Interstitial ordering on the ABC-stacked triangular lattice, with a hard core, V₂, V₃ and V₄

The infinite ABC-stacked triangular lattice consists of the integer points (x, y, z) with x − y ≡ z mod 3, with metric R² = x² + xy + y² + 4z². Each site has an occupation n = 0 or 1, and H = Σ V nᵢnⱼ, counting each pair once, with couplings labelled by symmetry class. No two particles may form a pair of class 1. The particles model guest atoms in the galleries of a layered oxide, ignoring any lower symmetry of the host.

class | R² | example | pairs per site
1 | 3 | (0,0,0) to (1,1,0) | 3
2 | 5 | (0,0,0) to (1,0,1) | 3
3 | 8 | (0,0,0) to (0,2,1) | 3
4 | 9 | (0,0,0) to (3,0,0) | 3

Bound the least energy per site E₀ at each filling θ from 0 to close packing, for (V₂, V₃, V₄) = (4, 4, −1), (20, 12, 5), (4, 1, 1), (6, 1, 3), (6, 2, 3) and (5, 2, 2).

With spatial averages θ = ⟨n⟩ and P = ⟨nᵢnⱼ⟩, the energy per site is E = 3V₂P₂ + 3V₃P₃ + 3V₄P₄. An inequality that holds in every state of a small cluster can be averaged over all the cluster's symmetry images. That makes it a linear constraint on these moments in any configuration, periodic or not. Below, a, b, c, … are the values on a cluster's sites, in order, and brackets give the classes of their pairs. Coexisting domains of two structures attain the chord between their points (θ, E). Kanamori's method proves a chord to be E₀ by writing E minus the chord as a sum of nonnegative terms.

For (4, 4, −1), E = 12P₂ + 12P₃ − 3P₄. A search of periodic cells suggests these structures, with moments (θ, P₂, P₃, P₄):
I: the empty lattice; (0, 0, 0, 0); E = 0
II: particles only where 2x + z ≡ 0 mod 6 (6-site cell); (1/6, 0, 0, 1/6); E = −1/2
III: particles only where y + 4z ≡ 0, 3 mod 8 (8-site cell); (1/4, 1/12, 0, 1/6); E = 1/2
IV: particles only where y ≡ 0 mod 3 (3-site cell); (1/3, 1/9, 1/9, 1/3); E = 5/3

On the triangle a (0,0,0), b (3,0,0), c (1,0,1) [ac in class 2; bc in 3; ab in 4], the integer N = b+c−a has ⟨N⟩ = θ and ⟨N²⟩ = 3θ − 2P₂ + 2P₃ − 2P₄, so N(N−1) ≥ 0 gives L₁ = θ − P₂ + P₃ − P₄ ≥ 0.
Chord I–II is exact, as E + 3θ = 3L₁ + 15P₂ + 9P₃ ≥ 0.
On the octahedron a (0,0,0), b (1,1,0), c (−1,2,0), d (1,0,1), e (−1,1,1), f (0,2,1) [ab, ac, bc, de, df, ef excluded; ad, ae, bd, bf, ce, cf in 2; af, be, cd in 3], N = a+b+c+d+e+f has ⟨N⟩ = 6θ and ⟨N²⟩ = 6θ + 12P₂ + 6P₃, so (N−1)(N−2) ≥ 0 gives L₂ = 1 − 6θ + 6P₂ + 3P₃ ≥ 0.
Chord II–III is exact, as E − (12θ − 5/2) = 3L₁ + (5/2)L₂ + (3/2)P₃ ≥ 0.
On the tetrahedron a (2,−1,0), b (0,0,0), c (1,1,0), d (1,0,1) [ab, ac, bc excluded; ad, bd, cd in 2], N = a+b+c−d has ⟨N⟩ = 2θ and ⟨N²⟩ = 4θ − 6P₂, so N(N−1) ≥ 0 gives L₃ = θ − 3P₂ ≥ 0.
Chord III–IV is exact, as E − (14θ − 3) = 3L₁ + 3L₂ + L₃ ≥ 0.
On (2,−1,0), (0,0,0), (1,1,0) [all pairs excluded], only one particle fits, so L₄ = 1 − 3θ ≥ 0.
Also 1/3 − θ = (1/3)L₄, so IV is close-packed.

So at chemical potential μ the ground state has θ = 1/6 for −3 < μ < 12 and θ = 1/4 for 12 < μ < 14. A linear program at fixed θ also bounds E₀, starting from the range that the one-site moment leaves each term alone (Fréchet's inequalities). The table gives its bound at the θ of II, III and IV as larger clusters are admitted, and the worst gap there, relative to |E| = 5/3 of IV.

θ | 1/6 | 1/4 | 1/3 | gap
each term alone (Fréchet) | −1/2 | −3/4 | −1 | 160%
plus L on ≤ 3 sites | −1/2 | −3/4 | −1 | 160%
plus L on ≤ 4 sites | −1/2 | −3/4 | −1 | 160%
plus L on ≤ 6 sites | −1/2 | 1/2 | 5/3 | 0

For (20, 12, 5), E = 60P₂ + 36P₃ + 15P₄. The candidates are:
I: θ = 0, E = 0
V: particles only where 7x + 2y − z ≡ 0 mod 18 (6-site cell); (1/6, 0, 0, 0); E = 0
VI: particles only at (0,0,0), with periods (1,0,1), (3,−2,−1), (1,2,−1) (4-site cell); (1/4, 1/12, 0, 0); E = 5
IV: θ = 1/3, E = 47/3

Chord I–V is exact, as E = 60P₂ + 36P₃ + 15P₄ ≥ 0.
Chord V–VI is exact, as E − (60θ − 10) = 10L₂ + 6P₃ + 15P₄ ≥ 0.
On the rhombus a (2,−1,0), b (0,0,0), c (3,0,0), d (1,1,0) [ab, ac, ad, bd, cd excluded; bc in 4], N = a+b+c+d has ⟨N⟩ = 4θ and ⟨N²⟩ = 4θ + 2P₄, so (N−1)(N−2) ≥ 0 gives L₅ = 1 − 4θ + P₄ ≥ 0.
Chord VI–IV is exact, as E − (128θ − 27) = 12L₂ + 4L₃ + 15L₅ ≥ 0.
So θ = 1/6 for 0 < μ < 60 and θ = 1/4 for 60 < μ < 128. At θ = 1/3 the linear program's bound, with Fréchet's inequalities always kept, drops from 47/3 to 5 without L₂ and 32/3 without L₅. No other single L matters there.

For (4, 1, 1), E = 12P₂ + 3P₃ + 3P₄. The candidates are:
I: θ = 0, E = 0
V: θ = 1/6, E = 0
VII: particles only where y + 2z ≡ 0 mod 4 (4-site cell); (1/4, 0, 1/6, 1/12); E = 3/4
IV: θ = 1/3, E = 8/3

Chord I–V is exact, as E = 12P₂ + 3P₃ + 3P₄ ≥ 0.
On a (0,0,0), b (1,1,0), c (−1,2,0), d (0,3,0), e (1,0,1), f (−1,1,1), g (2,1,1), k (0,2,1), add these lines, whose means follow the arrows:
  −(a + b + c + e + f + k) → −6θ
  ae + af + be + bk + cf + ck → 6P₂
  ak + bf + ce − dg → 2P₃
  ad + fg → 2P₄
Over 36 allowed states the least sum is −1, so L₆ = 1 − 6θ + 6P₂ + 2P₃ + 2P₄ ≥ 0.
Chord V–VII is exact, as E − (9θ − 3/2) = (3/2)L₆ + 3P₂ ≥ 0.
On the sites of L₁, (a−b+c)(a−b+c−1) ≥ 0 gives L₇ = θ + P₂ − P₃ − P₄ ≥ 0.
On a (2,−1,0), b (0,0,0), c (3,0,0), d (1,1,0), e (2,2,0), f (0,3,0), g (1,0,1), k (2,1,1), l (0,2,1), add:
  −(b + f + g + k + l) − 2(a + c + e) − 3d → −14θ
  ag + bg + dg + dk + dl + ek + fl → 7P₂
  el + fk → 2P₃
  ae + bc + cf − bf → 2P₄
Over 56 allowed states the least sum is −3, so L₈ = 3 − 14θ + 7P₂ + 2P₃ + 2P₄ ≥ 0.
Chord VII–IV is exact, as E − (23θ − 5) = (1/3)L₇ + (5/3)L₈ ≥ 0.
So θ = 1/6 for 0 < μ < 9 and θ = 1/4 for 9 < μ < 23. At θ = 1/3 the linear program's bound drops from 8/3 to 18/7 without L₇. No other single L matters there.

For (6, 1, 3), E = 18P₂ + 3P₃ + 9P₄. The candidates are:
I: θ = 0, E = 0
V: θ = 1/6, E = 0
VIII: particles only at (0,0,0), with periods (2,0,−1), (2,−2,1), (0,2,1) (4-site cell); (1/4, 0, 1/4, 0); E = 3/4
IV: θ = 1/3, E = 16/3

Chord I–V is exact, as E = 18P₂ + 3P₃ + 9P₄ ≥ 0.
Chord V–VIII is exact, as E − (9θ − 3/2) = (3/2)L₆ + 9P₂ + 6P₄ ≥ 0.
Chord VIII–IV is exact, as E − (55θ − 13) = 6L₅ + (5/3)L₇ + (7/3)L₈ ≥ 0.
So θ = 1/6 for 0 < μ < 9 and θ = 1/4 for 9 < μ < 55. At θ = 1/3 the linear program's bound drops from 16/3 to 4 without L₅ and 34/7 without L₇. No other single L matters there.

For (6, 2, 3), E = 18P₂ + 6P₃ + 9P₄. The candidates are:
I: θ = 0, E = 0
V: θ = 1/6, E = 0
VIII: θ = 1/4, E = 3/2
IX: particles only at (0,1,−1), (0,4,−1), (0,0,0), (2,2,0), (4,4,0), (2,1,1), (2,4,1), with periods (−1,0,2), (6,0,0), (0,6,0) (24-site cell); (7/24, 1/12, 1/12, 1/6); E = 7/2
IV: θ = 1/3, E = 17/3

Chord I–V is exact, as E = 18P₂ + 6P₃ + 9P₄ ≥ 0.
Chord V–VIII is exact, as E − (18θ − 3) = 3L₆ + 3P₄ ≥ 0.
On a (0,0,0), b (3,0,0), c (1,1,0), d (−1,2,0), e (2,2,0), f (0,3,0), g (1,0,1), k (2,1,1), l (0,2,1), m (1,3,1), add:
  −a − 2(b + g + k + l + m) − 3d − 4e − 5(c + f) → −28θ
  2(bk + ek) + ag + cg + ck + cl + dl + em + fl + fm → 12P₂
  al + cm + dg + fk → 4P₃
  2(af + bf + de) + gm − 2ab → 5P₄
  bm + fg − (ak + dk) → 0, in a further class 5, with R² = 11
Over 84 allowed states the least sum is −6, so L₉ = 6 − 28θ + 12P₂ + 4P₃ + 5P₄ ≥ 0.
Chord VIII–IX is exact, as E − (48θ − 21/2) = (3/2)L₅ + (3/2)L₉ ≥ 0.
Chord IX–IV is exact, as E − (52θ − 35/3) = (2/3)L₂ + 5L₅ + 2L₈ ≥ 0.
So θ = 1/6 for 0 < μ < 18, θ = 1/4 for 18 < μ < 48 and θ = 7/24 for 48 < μ < 52. At θ = 1/3 the linear program's bound drops from 17/3 to 16/3 without L₅. No other single L matters there.

For (5, 2, 2), E = 15P₂ + 6P₃ + 6P₄. The candidates are:
I: θ = 0, E = 0
V: θ = 1/6, E = 0
VI: θ = 1/4, E = 5/4
IX: θ = 7/24, E = 11/4
IV: θ = 1/3, E = 13/3

Chord I–V is exact, as E = 15P₂ + 6P₃ + 6P₄ ≥ 0.
Chord V–VI is exact, as E − (15θ − 5/2) = L₂ + (3/2)L₆ + 3P₄ ≥ 0.
Chord VI–IX is exact, as E − (36θ − 31/4) = L₂ + (9/4)L₅ + (3/4)L₉ ≥ 0.
Chord IX–IV is exact, as E − (38θ − 25/3) = (4/3)L₂ + 4L₅ + L₈ ≥ 0.
So θ = 1/6 for 0 < μ < 15, θ = 1/4 for 15 < μ < 36 and θ = 7/24 for 36 < μ < 38.

The searches whose results were kept took 0.7 s, with candidate clusters and inequalities already listed.